Bounds on the lowest ²T₂ and ⁴T₁ levels of three electrons on four charges 5/4 (regular tetrahedron, R = 1.5 bohr)

Three electrons move in the continuum around fixed point charges: X(1), X(2), X(3) and X(4) form a regular tetrahedron of edge R, where R = 1.5. In atomic units Ĥ = h₁ + h₂ + h₃ + 1/r₁₂ + 1/r₁₃ + 1/r₂₃, with h = −∇²/2 − (5/4)/r_X(1) − (5/4)/r_X(2) − (5/4)/r_X(3) − (5/4)/r_X(4). Energies omit the Coulomb energy among the centres, 6·(25/16)/1.5 = 6.25. The point group is Td, with X(1) at (0.53, 0.53, 0.53), X(2) at (−0.53, −0.53, 0.53), X(3) at (0.53, −0.53, −0.53) and X(4) at (−0.53, 0.53, −0.53). In each of the sectors ²T₂ (transforming like z) and ⁴T₁ (transforming like z(x² − y²)), the levels are E₀ ≤ E₁ ≤ …, with each multiplet counted once. Enclose E₀.

Bounds are rounded outwards (lower ones and ρ down, upper ones up). Percentage gaps come from the printed numbers.

The simplest bound unites the centres. With the hydrogen-like g_A = −∇²/2 − 5/r_A, h = (1/4)g_X(1) + (1/4)g_X(2) + (1/4)g_X(3) + (1/4)g_X(4), so dropping the repulsion and filling each g's shells gives at least −28.125 for doublets (1s² 2s) and −18.75 for quartets (1s 2s 2p). The states of h below −0.64 are counted by the eigenvalues above 1 of its Birman–Schwinger kernel. Expanding that in 1540 Sturmians, with a bound on the rest, shows that eigenvalue number 30 is at most 0.927, so there are only 29: 4×a₁ + 6×t₂ + 2×e + t₁. Gaussian orbitals |i⟩ approximate those, and 2×a₁ + 2×t₂ + e more allow for correlation. Bounds on their residuals prove h ≥ Σ eᵢ|i⟩⟨i| − 0.64(1 − P), where P projects on all 39. These are the main ones used below, with their radius about the centre of charge and their e:

orbital | √⟨r²⟩ | e
1a₁ | 1.05 | −3.826
1t₂ | 1.44 | −2.529
2a₁ | 2.43 | −1.627
2t₂ | 2.30 | −1.399
1e | 2.4 | −1.316
3t₂ | 3.2 | −1.163

Without repulsion a configuration has its bare energy, the sum of its e. Bazley's projection restores part of the repulsion: by Cauchy–Schwarz, 1/r₁₂ is at least the operator that is (Q r₁₂ Q)⁻¹ on a set Q of orbital pairs and 0 elsewhere. One use of it is to split Ĥ into pairs, as half the sum of hᵢ + hⱼ + 2/rᵢⱼ. Each term is then above −5.225 (³T₂) as a triplet and −6.070 (¹A₁) as a singlet. That gives (3/4)(−5.225 − 6.070) ≥ −8.472 for doublets, which have on average 3/2 pairs of each kind, and (3/2)(−5.225) ≥ −7.838 for quartets, whose three pairs are all triplets. With the three projected repulsions kept together, a state with an electron outside P is only known to lie above the other two electrons' bound plus that electron's −0.64. That is a ceiling on the bounds, at −6.816 − 0.64 = −7.456 for doublets and −5.772 − 0.64 = −6.412 for quartets. With all pairs in Q, the sectors with the lowest bounds are:

sector | lowest configuration | bare | configurations | E₀ ≥
²T₂ | (1a₁)² 1t₂ | −3.826 − 3.826 − 2.529 = −10.181 | 2651 | −8.119
²A₁ | (1a₁)² 2a₁ | −3.826 − 3.826 − 1.627 = −9.279 | 1005 | −7.597
²E | (1a₁)² 1e | −3.826 − 3.826 − 1.316 = −8.968 | 1650 | ceiling
²T₁ | 1a₁ (1t₂)² | −3.826 − 2.529 − 2.529 = −8.884 | 2287 | ceiling
⁴T₁ | 1a₁ (1t₂)² | −3.826 − 2.529 − 2.529 = −8.884 | 1120 | −7.200
⁴T₂ | 1a₁ 1t₂ 2a₁ | −3.826 − 2.529 − 1.627 = −7.982 | 1178 | −6.591
⁴A₁ | 1a₁ 1t₂ 2t₂ | −3.826 − 2.529 − 1.399 = −7.754 | 408 | ceiling
⁴E | 1a₁ 1t₂ 2t₂ | −3.826 − 2.529 − 1.399 = −7.754 | 744 | ceiling
⁴A₂ | (1t₂)³ | −2.529 − 2.529 − 2.529 = −7.587 | 349 | ceiling

The next bare energies in ²T₂ are (1a₁)² 2t₂ at −9.051, 1a₁ (1t₂)² at −8.884 and (1a₁)² 3t₂ at −8.815. The next bare energies in ⁴T₁ are 1a₁ 1t₂ 2t₂ at −7.754, 1a₁ 1t₂ 1e at −7.671 and 1a₁ 1t₂ 3t₂ at −7.518. With Q limited to pairs of the lowest orbitals (26 s in all), the ceiling and the first two levels' bounds are:

orbitals | ²T₂ ceiling | E₀ ≥ | E₁ ≥ | ⁴T₁ ceiling | E₀ ≥ | E₁ ≥
4 | −7.525 | −8.285 | −8.257 | −6.461 | −7.307 | −7.221
5 | −7.506 | −8.266 | −8.234 | −6.451 | −7.292 | −7.211
8 | −7.505 | −8.221 | −8.029 | −6.447 | −7.282 | −7.124
13 | −7.498 | −8.199 | −7.653 | −6.438 | −7.257 | −6.593
18 | −7.494 | −8.191 | −7.622 | −6.435 | −7.251 | −6.577
29 | −7.491 | −8.183 | ceiling | −6.432 | −7.244 | ceiling
33 | −7.472 | −8.157 | ceiling | −6.424 | −7.228 | ceiling
39 | −7.456 | −8.119 | ceiling | −6.412 | −7.200 | ceiling

For a normalized ψ of K symmetrized correlated Gaussians, λ = ⟨Ĥ⟩ is an upper bound and r = (Ĥ − λ)ψ is the residual. If λ < ρ ≤ E₁, then (Ĥ − E₀)(Ĥ − ρ) ≥ 0, which gives Temple's E₀ ≥ λ − ‖r‖²/(ρ − λ). Even with half its kinetic energy, h is certified to stay above −4.7. So with T the electrons' kinetic energy and any s > 0, Ĥ + c ≥ (T + s)/2 for c = 14.1 + s/2. Dividing the product by Ĥ + c discounts the residual's short wavelengths, and gives the weighted bound E₀ ≥ λ − μ(ρ + c)/(ρ − λ) for a certified μ ≥ 2⟨r|(T + s)⁻¹|r⟩. Both norms are rounded up far enough to cover the rounding of λ.

²T₂ has ρ = −7.456, s = 2 and c = 15.1:

K | λ | ‖r‖² | μ | Temple's bound | weighted bound | seconds
1 | −7.843 | 3.83 | 0.356 | −17.74 | −14.875 | 0.2
2 | −7.969 | 3.12 | 0.174 | −14.06 | −10.562 | 0.5
4 | −8.010 | 2.09 | 0.0938 | −11.79 | −9.305 | 1
8 | −8.046 | 1.43 | 0.0413 | −10.47 | −8.582 | 2.8
16 | −8.061 | 0.933 | 0.0136 | −9.61 | −8.233 | 9.6
32 | −8.0663 | 0.661 | 0.00448 | −9.15 | −8.1225 | 33
64 | −8.0677 | 0.349 | 0.00151 | −8.639 | −8.0866 | 110

In the last row ρ − λ = 0.6117, so the weighted bound subtracts 0.00151·7.644/0.6117 ≤ 0.0189.

⁴T₁ has ρ = −6.412, s = 2 and c = 15.1:

K | λ | ‖r‖² | μ | Temple's bound | weighted bound | seconds
1 | −6.983 | 3.43 | 0.304 | −13.00 | −11.609 | 0.3
2 | −7.100 | 2.77 | 0.131 | −11.13 | −8.755 | 0.6
4 | −7.142 | 1.82 | 0.0617 | −9.64 | −7.877 | 1.6
8 | −7.164 | 1.33 | 0.0259 | −8.94 | −7.464 | 4.0
16 | −7.1743 | 0.780 | 0.00768 | −8.20 | −7.2619 | 12
32 | −7.1770 | 0.459 | 0.00235 | −7.777 | −7.2037 | 36
64 | −7.17779 | 0.255 | 0.000593 | −7.511 | −7.18452 | 130

In the last row ρ − λ = 0.76579, so the weighted bound subtracts 0.000593·8.688/0.76579 ≤ 0.00673.

Here are the lower bounds together. In brackets is each one's gap to the best upper bound, relative to the ionization energy (the ion's ground energy, from a separate trial function, less this level's upper bound: −6.788 + 8.067 = 1.279 for ²T₂) and the mean electron repulsion (1.602 for ⁴T₁).

method | ²T₂ | ⁴T₁
united centres | −28.125 (1568%) | −18.75 (722%)
bare | −10.181 (165%) | −8.884 (107%)
pairs | −8.472 (32%) | −7.838 (41%)
Bazley, 39 orbitals | −8.119 (4.0%) | −7.200 (1.4%)
Temple | −8.639 (45%) | −7.511 (21%)
weighted | −8.0866 (1.5%) | −7.18452 (0.42%)
E₀ ∈ | [−8.0866, −8.0677] | [−7.18452, −7.17779]

⁴T₁ − ²T₂ is in [0.88318, 0.90881], and the first row whose bound on ⁴T₁ proves that order is "pairs". Adding 6.25 for the centres puts ²T₂ above −1.837, at least 0.506 above separated centres with one 1s electron on a charge 5/4, one 1s electron on another charge 5/4 and one 1s electron on another charge 5/4 (−25/32 − 25/32 − 25/32 = −2.34375). Adding 6.25 for the centres puts ⁴T₁ above −0.935, at least 1.408 above separated centres with one 1s electron on a charge 5/4, one 1s electron on another charge 5/4 and one 1s electron on another charge 5/4. The lowest doublet is ²T₂, as the same methods give ²A₁ ≥ −7.597 and at least −7.456 in every other sector. The lowest quartet is ⁴T₁, as the same methods give ⁴T₂ ≥ −6.591 and at least −6.412 in every other sector. The last trial functions have these means, which are not bounds (Σ runs over the electrons or their pairs, and equivalent centres are averaged):

state | kinetic energy | r₁₂ | Σ1/rᵢⱼ | Σ1/r_X(1)
²T₂ | 3.269 | 1.92 | 1.922 | 2.652
⁴T₁ | 3.865 | 2.14 | 1.602 | 2.529